Bounds on the energy as the distance changes

Example 1: BeBr at 1.98 Å (doublet), in 6-31G*

BeBr, with its nuclei 1.98 Å apart along z. We keep 9 electrons in 31 localized ROHF/6-31G* orbitals of the doublet, and freeze 30 core electrons. They are 4 filled, 1 half filled, 3 empty valence and 23 outer. We vary the distance, and find the orbitals anew at each point.

At each point H is the Hamiltonian in those orbitals, defined by its integrals rounded to doubles, and E₀ is its lowest doublet energy, in this finite basis and not the continuum. Energies are in millihartree, measured from −2586.76683 hartree. Hartree–Fock means the solution that our iterations reach, which need not be the lowest. Bounds are proved, rounding errors included, and other numbers are only computed. The bounds are rounded outwards, and the windows between them come from the printed numbers. A solve can stop short of its optimum, usually by under 0.1 millihartree, so two solves of the same program can differ slightly.

A lower bound L comes from a semidefinite program that writes H − L as a sum of squares, plus terms that vanish at this electron number and spin. The P, Q and G conditions supply the squares O†O in which O is a sum of terms a_p a_q (P), of terms a†_p a†_q (Q), or of terms a†_p a_q and a constant (G). The T2′ condition supplies (C + u)†(C + u) + (C + v)(C + v)†, whose three-body parts cancel. Here C is a sum of cubic terms a†_p a_q a_r, and u and v are sums of single annihilators. The T1 condition supplies C†C + CC† with C a sum of terms a_p a_q a_r. We take the state with S_z = S, and call cubic terms doublet or quartet as they change S_z by ½ or 3/2. The quartet part of T2′ has no u or v, so it is plain T2. The dual program minimizes the energy over one- and two-electron density matrices that give the vanishing terms a zero mean and no allowed square a negative one. No real state need have these relaxed density matrices. A square's mean is a quadratic form in its coefficients, so each condition says that this form's matrix has no negative eigenvalue. To write it, we normal-order the terms with respect to Hartree–Fock, and count distinct products of spin-orbital operators as orthonormal.

In the tables of lower bounds, each row adds its own conditions to P, Q and G. T2′ there means its doublet part. Some rows restrict the index triples pqr of C, but not u and v. Occupied means filled or half filled in Hartree–Fock, and outer orbitals are the empty ones beyond the valence shells. Before the bound comes the lowest eigenvalue of the added matrix at the relaxed density matrices of P, Q and G (in the last row, of T1 and the T2 quartet at those of T2′), in thousandths. A negative eigenvalue is a violation, and any above −0.05 is shown as 0. The charge is the net charge of Br, from intrinsic atomic orbitals (built on a minimal ANO-RCC basis, with the valence p shell on Be), with each outer orbital counted on its own atom.

Upper bounds come from selected-CI trial states of up to about a million determinants. For each state we try two or more choices of orbitals and starting point, suggested by a rough solve with the whole T2′ doublet, and keep the most promising. The number in brackets after each upper bound is the state's second-order perturbation correction, which estimates how far the bound is from the truth, unless the search has missed a lower state. Where a second-order correction has too many terms to sum, we estimate it from a random sample of them. After the rough solve, each solve starts near the trial state's density matrices or from an earlier solution, so a relaxed value that hardly affects the lower bound can stay too close to the trial state's.

To gauge the correlation, we look at some of the strongest pair excitations, which move both electrons of a filled orbital i to an empty one a. Each couples to Hartree–Fock by K = (ia|ia) and lies Δ above it, so mixing in that one alone changes the energy by Δ/2 − √(Δ²/4 + K²). We also test some standard approximations, for the same H, against the bounds, and round them towards the bounds. The Hartree–Fock and coupled-cluster equations have several solutions, and we give the ones that our iterations reach. Our Hartree–Fock solution need not be the lowest, and the approximations' errors depend on it. A leading U means that the method starts from unrestricted Hartree–Fock. Such a method mixes spins, so it may describe a lower state of another spin. We seek an unrestricted Hartree–Fock solution from ten random starts, go on with the most promising, and give it wherever it converges to more than 0.1 below the restricted one. We discard a search that doesn't converge, even if it has already gone far lower.

At 1.74 Å.
Hartree–Fock gives 23.5, and unrestricted 23.1 with ⟨S²⟩ = 0.75.
Pair excitations: px(Br) → outer dxy(Br) has K = 70 and Δ = 2222, which give −2.2; px(Br) → outer dxz(Br) has K = 66 and Δ = 2603, which give −1.7.
Approximations: MP2 −108.6, CCSD −122.1, CCSD(T) −125.9, UMP2 −108.8, UCCSD −122.1, UCCSD(T) −125.9.
The trial state has the natural occupations …, 1.95, 1.95, 0.99, 0.03, 0.03, … and the charge 0.07, and gives E₀ ≤ −126.3 (−0.16).
conditions | T2′ triples | lowest eigenvalue | E₀ ≥ | window | relaxed charge
P, Q and G alone | 0 | – | −165.5 | 39.2 | 0.10
T1 | – | −8.2 | −158.1 | 31.8 | 0.10
T2′ with p empty and q and r occupied, or the reverse | 4030 | −13.6 | −149.8 | 23.5 | 0.11
T2′ with at least two indices occupied | 2075 | −9.3 | −144.6 | 18.3 | 0.09
T2′ with q or r occupied | 8835 | −10.5 | −132.4 | 6.1 | 0.08
T2′ in full | 29791 | −23.9 | −127.5 | 1.2 | 0.08
T2′, T1 and the T2 quartet | – | 0 | −127.5 | 1.2 | 0.08
Too high: MP2 by at least 17.7, CCSD by at least 4.2, CCSD(T) by at least 0.4, UMP2 by at least 17.5, UCCSD by at least 4.2 and UCCSD(T) by at least 0.4.

At 1.98 Å.
Hartree–Fock gives 0.0, and unrestricted −0.3 with ⟨S²⟩ = 0.75.
Pair excitations: σ(Be–Br) → σ*(Be–Br) has K = 66 and Δ = 1596, which give −2.7; px(Br) → outer dxy(Br) has K = 71 and Δ = 2194, which give −2.3.
Approximations: MP2 −130.2, CCSD −143.8, CCSD(T) −147.6, UMP2 −130.4, UCCSD −143.8, UCCSD(T) −147.6.
The trial state has the natural occupations …, 1.95, 1.95, 0.99, 0.03, 0.03, … and the charge −0.06, and gives E₀ ≤ −148.1 (−0.14).
conditions | T2′ triples | lowest eigenvalue | E₀ ≥ | window | relaxed charge
P, Q and G alone | 0 | – | −187.6 | 39.5 | −0.03
T1 | – | −8.6 | −180.0 | 31.9 | −0.02
T2′ with p empty and q and r occupied, or the reverse | 4030 | −14.5 | −172.1 | 24.0 | −0.02
T2′ with at least two indices occupied | 2075 | −10.2 | −166.1 | 18.0 | −0.03
T2′ with q or r occupied | 8835 | −11.6 | −154.1 | 6.0 | −0.05
T2′ in full | 29791 | −26.4 | −149.4 | 1.3 | −0.05
T2′, T1 and the T2 quartet | – | 0 | −149.4 | 1.3 | −0.06
Too high: MP2 by at least 17.9, CCSD by at least 4.3, CCSD(T) by at least 0.5, UMP2 by at least 17.7, UCCSD by at least 4.3 and UCCSD(T) by at least 0.5.

At 2.25 Å.
Hartree–Fock gives 14.6, and unrestricted 14.3 with ⟨S²⟩ = 0.75.
Pair excitations: σ(Be–Br) → σ*(Be–Br) has K = 71 and Δ = 1221, which give −4.1; py(Br) → outer dxy(Br) has K = 71 and Δ = 2181, which give −2.3.
Approximations: MP2 −114.0, CCSD −127.9, CCSD(T) −131.8, UMP2 −114.1, UCCSD −127.9, UCCSD(T) −131.8.
The trial state has the natural occupations …, 1.96, 1.94, 0.99, 0.03, 0.02, … and the charge −0.17, and gives E₀ ≤ −132.4 (−0.16).
conditions | T2′ triples | lowest eigenvalue | E₀ ≥ | window | relaxed charge
P, Q and G alone | 0 | – | −172.4 | 40.0 | −0.13
T1 | – | −9.0 | −164.7 | 32.3 | −0.13
T2′ with p empty and q and r occupied, or the reverse | 4030 | −15.1 | −157.6 | 25.2 | −0.12
T2′ with at least two indices occupied | 2075 | −11.5 | −150.3 | 17.9 | −0.14
T2′ with q or r occupied | 8835 | −13.4 | −138.4 | 6.0 | −0.16
T2′ in full | 29791 | −29.4 | −133.8 | 1.4 | −0.17
T2′, T1 and the T2 quartet | – | 0 | −133.8 | 1.4 | −0.17
Too high: MP2 by at least 18.4, CCSD by at least 4.5, CCSD(T) by at least 0.6, UMP2 by at least 18.3, UCCSD by at least 4.5 and UCCSD(T) by at least 0.6.

At 2.65 Å.
Hartree–Fock gives 56.9, and unrestricted 55.8 with ⟨S²⟩ = 0.77.
Pair excitations: σ(Be–Br) → σ*(Be–Br) has K = 71 and Δ = 853, which give −5.9; px(Br) → outer dx²−y²(Br) has K = 72 and Δ = 2175, which give −2.4.
Approximations: MP2 −70.6, CCSD −86.1, CCSD(T) −90.6, UMP2 −70.8, UCCSD −86.3, UCCSD(T) −90.6.
The trial state has the natural occupations …, 1.96, 1.92, 0.99, 0.05, 0.03, … and the charge −0.28, and gives E₀ ≤ −91.5 (−0.13).
conditions | T2′ triples | lowest eigenvalue | E₀ ≥ | window | relaxed charge
P, Q and G alone | 0 | – | −132.7 | 41.2 | −0.22
T1 | – | −9.6 | −125.2 | 33.7 | −0.22
T2′ with p empty and q and r occupied, or the reverse | 4030 | −15.0 | −120.2 | 28.7 | −0.21
T2′ with at least two indices occupied | 2075 | −13.5 | −109.9 | 18.4 | −0.24
T2′ with q or r occupied | 8835 | −15.6 | −97.5 | 6.0 | −0.26
T2′ in full | 29791 | −32.7 | −93.0 | 1.5 | −0.27
T2′, T1 and the T2 quartet | – | 0 | −93.0 | 1.5 | −0.27
Too high: MP2 by at least 20.9, CCSD by at least 5.4, CCSD(T) by at least 0.9, UMP2 by at least 20.7, UCCSD by at least 5.2 and UCCSD(T) by at least 0.9.

At 3.15 Å.
Hartree–Fock gives 106.3, and unrestricted 96.7 with ⟨S²⟩ = 0.97.
Pair excitations: σ(Be–Br) → σ*(Be–Br) has K = 62 and Δ = 626, which give −6.1; py(Br) → outer py(Br) has K = 57 and Δ = 1269, which give −2.6.
Approximations: MP2 −22.0, CCSD −44.8, CCSD(T) −51.4, UMP2 −20.9, UCCSD −48.0, UCCSD(T) −51.4.
The trial state has the natural occupations …, 1.96, 1.85, 0.99, 0.08, 0.04, … and the charge −0.21, and gives E₀ ≤ −52.4 (−0.09).
conditions | T2′ triples | lowest eigenvalue | E₀ ≥ | window | relaxed charge
P, Q and G alone | 0 | – | −96.9 | 44.5 | −0.16
T1 | – | −14.7 | −89.2 | 36.8 | −0.15
T2′ with p empty and q and r occupied, or the reverse | 4030 | −12.4 | −87.0 | 34.6 | −0.15
T2′ with at least two indices occupied | 2075 | −17.2 | −72.2 | 19.8 | −0.20
T2′ with q or r occupied | 8835 | −20.8 | −58.8 | 6.4 | −0.20
T2′ in full | 29791 | −33.4 | −54.0 | 1.6 | −0.21
T2′, T1 and the T2 quartet | – | −0.4 | −54.0 | 1.6 | −0.21
Too high: MP2 by at least 30.4, CCSD by at least 7.6, CCSD(T) by at least 1.0, UMP2 by at least 31.5, UCCSD by at least 4.4 and UCCSD(T) by at least 1.0.

At 3.70 Å.
Hartree–Fock gives 119.0, and unrestricted 111.2 with ⟨S²⟩ = 1.02.
Pair excitations: s(Be) → pz(Be) has K = 73 and Δ = 331, which give −15.4; s(Be) → px(Be) has K = 72 and Δ = 324, which give −15.3.
Approximations: MP2 −4.0, CCSD −36.9, CCSD(T) −38.6, UMP2 −0.3, UCCSD −36.9, UCCSD(T) −38.6.
The trial state has the natural occupations …, 1.96, 1.81, 0.99, 0.07, 0.06, … and the charge −0.04, and gives E₀ ≤ −39.0 (−0.02).
conditions | T2′ triples | lowest eigenvalue | E₀ ≥ | window | relaxed charge
P, Q and G alone | 0 | – | −85.3 | 46.3 | −0.05
T1 | – | −12.5 | −77.8 | 38.8 | −0.02
T2′ with p empty and q and r occupied, or the reverse | 4030 | −7.1 | −76.4 | 37.4 | −0.06
T2′ with at least two indices occupied | 2075 | −21.7 | −56.8 | 17.8 | −0.08
T2′ with q or r occupied | 8835 | −24.6 | −45.3 | 6.3 | −0.06
T2′ in full | 29791 | −35.2 | −40.9 | 1.9 | −0.06
T2′, T1 and the T2 quartet | – | −2.5 | −40.9 | 1.9 | −0.05
Too high: MP2 by at least 35.0, CCSD by at least 2.1, CCSD(T) by at least 0.4, UMP2 by at least 38.7, UCCSD by at least 2.1 and UCCSD(T) by at least 0.4.

At 4.50 Å.
Hartree–Fock gives 119.6, and unrestricted 115.0 with ⟨S²⟩ = 0.95.
Pair excitations: s(Be) → pz(Be) has K = 75 and Δ = 302, which give −17.6; s(Be) → py(Be) has K = 74 and Δ = 303, which give −17.1.
Approximations: MP2 −1.4, CCSD −35.1, CCSD(T) −36.5, UMP2 3.6, UCCSD −35.2, UCCSD(T) −36.5.
The trial state has the natural occupations …, 1.97, 1.81, 1.00, 0.06, 0.06, … and the charge 0.00, and gives E₀ ≤ −36.7 (−0.01).
conditions | T2′ triples | lowest eigenvalue | E₀ ≥ | window | relaxed charge
P, Q and G alone | 0 | – | −81.9 | 45.2 | −0.03
T1 | – | −8.6 | −74.7 | 38.0 | −0.01
T2′ with p empty and q and r occupied, or the reverse | 4030 | −6.2 | −73.1 | 36.4 | −0.03
T2′ with at least two indices occupied | 2075 | −20.7 | −54.2 | 17.5 | −0.05
T2′ with q or r occupied | 8835 | −23.5 | −43.5 | 6.8 | −0.03
T2′ in full | 29791 | −33.8 | −39.1 | 2.4 | −0.03
T2′, T1 and the T2 quartet | – | −6.2 | −39.0 | 2.3 | −0.02
Too high: MP2 by at least 35.3, CCSD by at least 1.6, CCSD(T) by at least 0.2, UMP2 by at least 40.3, UCCSD by at least 1.5 and UCCSD(T) by at least 0.2.

The best bounds put the energy relative to 1.98 Å in these intervals.
point | at least | at most
1.74 Å | 20.6 | 23.1
2.25 Å | 14.3 | 17.0
2.65 Å | 55.1 | 57.9
3.15 Å | 94.1 | 97.0
3.70 Å | 107.2 | 110.4
4.50 Å | 109.1 | 112.7
They prove that 1.98 Å is the lowest of these points.

Example 2: CuC at 1.76 Å (quartet), in 6-31G

The definitions and methods carry over from above, with every symbol now referring to this example.

CuC, with its nuclei 1.76 Å apart along z. We keep 15 electrons in 26 localized ROHF/6-31G orbitals of the quartet, and freeze 20 core electrons. They are 6 filled, 3 half filled, 1 empty valence and 16 outer. We vary the distance, and find the orbitals anew at each point.

At each point H is the Hamiltonian in those orbitals, defined by its integrals rounded to doubles, and E₀ is its lowest quartet energy, in this finite basis and not the continuum. Energies are in millihartree, measured from −1676.31420 hartree.

In the tables of lower bounds, each row adds its own conditions to P, Q and G. Before the bound comes the lowest eigenvalue of the added matrix at the relaxed density matrices of P, Q and G, in thousandths. The charge is the net charge of C, from intrinsic atomic orbitals (built on a minimal ANO-RCC basis, with no 4p shell on Cu), with each outer orbital counted on its own atom.

Our Hartree–Fock solution need not be the lowest, and the approximations' errors depend on it.

At 1.55 Å.
Hartree–Fock gives 38.1, and unrestricted 25.9 with ⟨S²⟩ = 4.28.
Pair excitations: dxy(Cu) → outer dxy(Cu) has K = 192 and Δ = 4643, which give −7.9; dyz(Cu) → outer dyz(Cu) has K = 181 and Δ = 4766, which give −6.9.
Approximations: MP2 −261.0, CCSD −251.4, CCSD(T) −263.1, UMP2 −229.0, UCCSD −250.5, UCCSD(T) −259.8.
The trial state has the natural occupations …, 1.96, 1.90, 1.00, 1.00, 0.99, 0.09, 0.03, … and the charge −0.66, and gives E₀ ≤ −262.0 (−3.0).
conditions | T2′ triples | lowest eigenvalue | E₀ ≥ | window | relaxed charge
P, Q and G alone | 0 | – | −331.8 | 69.8 | −0.65
T2 quartet | – | −14.9 | −316.7 | 54.7 | −0.65
T2′ with a repeated index | 1976 | −20.1 | −326.5 | 64.5 | −0.66
T2′ with q and r occupied | 2106 | −23.2 | −303.2 | 41.2 | −0.63
T2′ with p occupied | 6084 | −60.0 | −307.8 | 45.8 | −0.66
T2′ in full | 17576 | −67.9 | −268.9 | 6.9 | −0.66
Too high: MP2 by at least 1.0, CCSD by at least 10.6, UMP2 by at least 33.0, UCCSD by at least 11.5 and UCCSD(T) by at least 2.2. Between the bounds or within 0.1 of them: CCSD(T).

At 1.76 Å.
Hartree–Fock gives 0.0, and unrestricted −27.6 with ⟨S²⟩ = 4.61.
Pair excitations: dxy(Cu) → outer dxy(Cu) has K = 193 and Δ = 4621, which give −8.0; dyz(Cu) → outer dyz(Cu) has K = 188 and Δ = 4691, which give −7.5.
Approximations: MP2 −278.6, CCSD −271.4, CCSD(T) −280.5, UMP2 −232.3, UCCSD −270.3, UCCSD(T) −275.2.
The trial state has the natural occupations …, 1.96, 1.87, 1.00, 1.00, 0.99, 0.12, 0.03, … and the charge −0.60, and gives E₀ ≤ −281.0 (−2.3).
conditions | T2′ triples | lowest eigenvalue | E₀ ≥ | window | relaxed charge
P, Q and G alone | 0 | – | −351.7 | 70.7 | −0.60
T2 quartet | – | −18.1 | −337.5 | 56.5 | −0.60
T2′ with a repeated index | 1976 | −25.4 | −345.7 | 64.7 | −0.61
T2′ with q and r occupied | 2106 | −25.4 | −325.7 | 44.7 | −0.58
T2′ with p occupied | 6084 | −61.7 | −330.9 | 49.9 | −0.61
T2′ in full | 17576 | −73.1 | −288.4 | 7.4 | −0.60
Too high: MP2 by at least 2.4, CCSD by at least 9.6, CCSD(T) by at least 0.5, UMP2 by at least 48.7, UCCSD by at least 10.7 and UCCSD(T) by at least 5.8.

At 2.00 Å.
Hartree–Fock gives −0.4, and unrestricted −39.7 with ⟨S²⟩ = 4.60.
Pair excitations: dxy(Cu) → outer dxy(Cu) has K = 194 and Δ = 4605, which give −8.2; dxz(Cu) → outer dxz(Cu) has K = 192 and Δ = 4645, which give −7.9.
Approximations: MP2 −264.0, CCSD −258.0, CCSD(T) −262.6, UMP2 −226.6, UCCSD −235.6, UCCSD(T) −241.9.
The trial state has the natural occupations …, 1.96, 1.82, 1.00, 0.99, 0.99, 0.17, 0.02, … and the charge −0.57, and gives E₀ ≤ −265.6 (−2.0).
conditions | T2′ triples | lowest eigenvalue | E₀ ≥ | window | relaxed charge
P, Q and G alone | 0 | – | −341.6 | 76.0 | −0.54
T2 quartet | – | −24.7 | −327.9 | 62.3 | −0.55
T2′ with a repeated index | 1976 | −30.3 | −335.1 | 69.5 | −0.56
T2′ with q and r occupied | 2106 | −25.2 | −317.5 | 51.9 | −0.53
T2′ with p occupied | 6084 | −59.9 | −324.0 | 58.4 | −0.56
T2′ in full | 17576 | −76.7 | −275.2 | 9.6 | −0.57
Too high: MP2 by at least 1.6, CCSD by at least 7.6, CCSD(T) by at least 3.0, UMP2 by at least 39.0, UCCSD by at least 30.0 and UCCSD(T) by at least 23.7.

At 2.40 Å.
Hartree–Fock gives 27.6, and unrestricted 25.0 with ⟨S²⟩ = 3.79.
Pair excitations: dxy(Cu) → outer dxy(Cu) has K = 195 and Δ = 4588, which give −8.3; dyz(Cu) → outer dyz(Cu) has K = 194 and Δ = 4603, which give −8.2.
Approximations: MP2 −223.2, CCSD −216.0, CCSD(T) −217.6, UMP2 −225.9, UCCSD −216.2, UCCSD(T) −247.8.
The trial state has the natural occupations …, 1.96, 1.72, 1.00, 0.99, 0.99, 0.25, 0.03, … and the charge −0.48, and gives E₀ ≤ −229.1 (−2.2).
conditions | T2′ triples | lowest eigenvalue | E₀ ≥ | window | relaxed charge
P, Q and G alone | 0 | – | −312.5 | 83.4 | −0.41
T2 quartet | – | −27.1 | −299.9 | 70.8 | −0.42
T2′ with a repeated index | 1976 | −36.1 | −305.5 | 76.4 | −0.43
T2′ with q and r occupied | 2106 | −23.1 | −291.4 | 62.3 | −0.40
T2′ with p occupied | 6084 | −54.1 | −299.2 | 70.1 | −0.43
T2′ in full | 17576 | −74.5 | −248.5 | 19.4 | −0.44
Too high: MP2 by at least 5.9, CCSD by at least 13.1, CCSD(T) by at least 11.5, UMP2 by at least 3.2 and UCCSD by at least 12.9. Between the bounds or within 0.1 of them: UCCSD(T).

At 2.80 Å.
Hartree–Fock gives 55.4, and unrestricted 52.7 with ⟨S²⟩ = 3.77.
Pair excitations: dxy(Cu) → outer dxy(Cu) has K = 195 and Δ = 4576, which give −8.3; dyz(Cu) → outer dyz(Cu) has K = 195 and Δ = 4579, which give −8.3.
Approximations: MP2 −186.8, CCSD −179.5, CCSD(T) −182.6, UMP2 −188.2, UCCSD −179.2, UCCSD(T) −182.7.
The trial state has the natural occupations …, 1.95, 1.83, 1.00, 0.99, 0.99, 0.11, 0.04, … and the charge −0.21, and gives E₀ ≤ −213.7 (−1.4).
conditions | T2′ triples | lowest eigenvalue | E₀ ≥ | window | relaxed charge
P, Q and G alone | 0 | – | −287.2 | 73.5 | −0.26
T2 quartet | – | −25.1 | −275.6 | 61.9 | −0.26
T2′ with a repeated index | 1976 | −37.2 | −279.3 | 65.6 | −0.26
T2′ with q and r occupied | 2106 | −21.3 | −266.5 | 52.8 | −0.26
T2′ with p occupied | 6084 | −50.6 | −276.3 | 62.6 | −0.27
T2′ in full | 17576 | −65.9 | −228.1 | 14.4 | −0.25
Too high: MP2 by at least 26.9, CCSD by at least 34.2, CCSD(T) by at least 31.1, UMP2 by at least 25.5, UCCSD by at least 34.5 and UCCSD(T) by at least 31.0.

At 3.35 Å.
Hartree–Fock gives 69.1, and unrestricted 67.9 with ⟨S²⟩ = 3.76.
Pair excitations: s(C) → pz(C) has K = 109 and Δ = 806, which give −14.5; dxy(Cu) → outer dxy(Cu) has K = 196 and Δ = 4567, which give −8.4.
Approximations: MP2 −162.5, CCSD −152.9, CCSD(T) −156.7, UMP2 −163.0, UCCSD −152.9, UCCSD(T) −156.7.
The trial state has the natural occupations …, 1.95, 1.87, 1.00, 1.00, 1.00, 0.06, 0.04, … and the charge −0.05, and gives E₀ ≤ −205.7 (−0.32).
conditions | T2′ triples | lowest eigenvalue | E₀ ≥ | window | relaxed charge
P, Q and G alone | 0 | – | −267.8 | 62.1 | −0.12
T2 quartet | – | −19.8 | −257.5 | 51.8 | −0.11
T2′ with a repeated index | 1976 | −36.3 | −260.6 | 54.9 | −0.12
T2′ with q and r occupied | 2106 | −19.2 | −245.7 | 40.0 | −0.12
T2′ with p occupied | 6084 | −36.2 | −259.4 | 53.7 | −0.13
T2′ in full | 17576 | −55.1 | −215.3 | 9.6 | −0.09
Too high: MP2 by at least 43.2, CCSD by at least 52.8, CCSD(T) by at least 49.0, UMP2 by at least 42.7, UCCSD by at least 52.8 and UCCSD(T) by at least 49.0.

At 4.05 Å.
Hartree–Fock gives 72.8, and unrestricted 71.7 with ⟨S²⟩ = 3.75.
Pair excitations: s(C) → pz(C) has K = 117 and Δ = 771, which give −17.4; dz²(Cu) → outer dz²(Cu) has K = 196 and Δ = 4565, which give −8.4.
Approximations: MP2 −156.1, CCSD −145.3, CCSD(T) −148.9, UMP2 −156.4. Our UCCSD iterations don't converge.
The trial state has the natural occupations …, 1.95, 1.88, 1.00, 1.00, 1.00, 0.05, 0.04, … and the charge −0.01, and gives E₀ ≤ −203.5 (−0.16).
conditions | T2′ triples | lowest eigenvalue | E₀ ≥ | window | relaxed charge
P, Q and G alone | 0 | – | −259.9 | 56.4 | −0.07
T2 quartet | – | −14.1 | −250.9 | 47.4 | −0.06
T2′ with a repeated index | 1976 | −32.2 | −253.3 | 49.8 | −0.07
T2′ with q and r occupied | 2106 | −16.2 | −236.8 | 33.3 | −0.07
T2′ with p occupied | 6084 | −25.0 | −252.7 | 49.2 | −0.07
T2′ in full | 17576 | −46.5 | −212.1 | 8.6 | −0.04
Too high: MP2 by at least 47.4, CCSD by at least 58.2, CCSD(T) by at least 54.6 and UMP2 by at least 47.1.

The best bounds put the energy relative to 1.76 Å in these intervals.
point | at least | at most
1.55 Å | 12.1 | 26.4
2.00 Å | 5.8 | 22.8
2.40 Å | 32.5 | 59.3
2.80 Å | 52.9 | 74.7
3.35 Å | 65.7 | 82.7
4.05 Å | 68.9 | 84.9
They prove that 1.76 Å is the lowest of these points.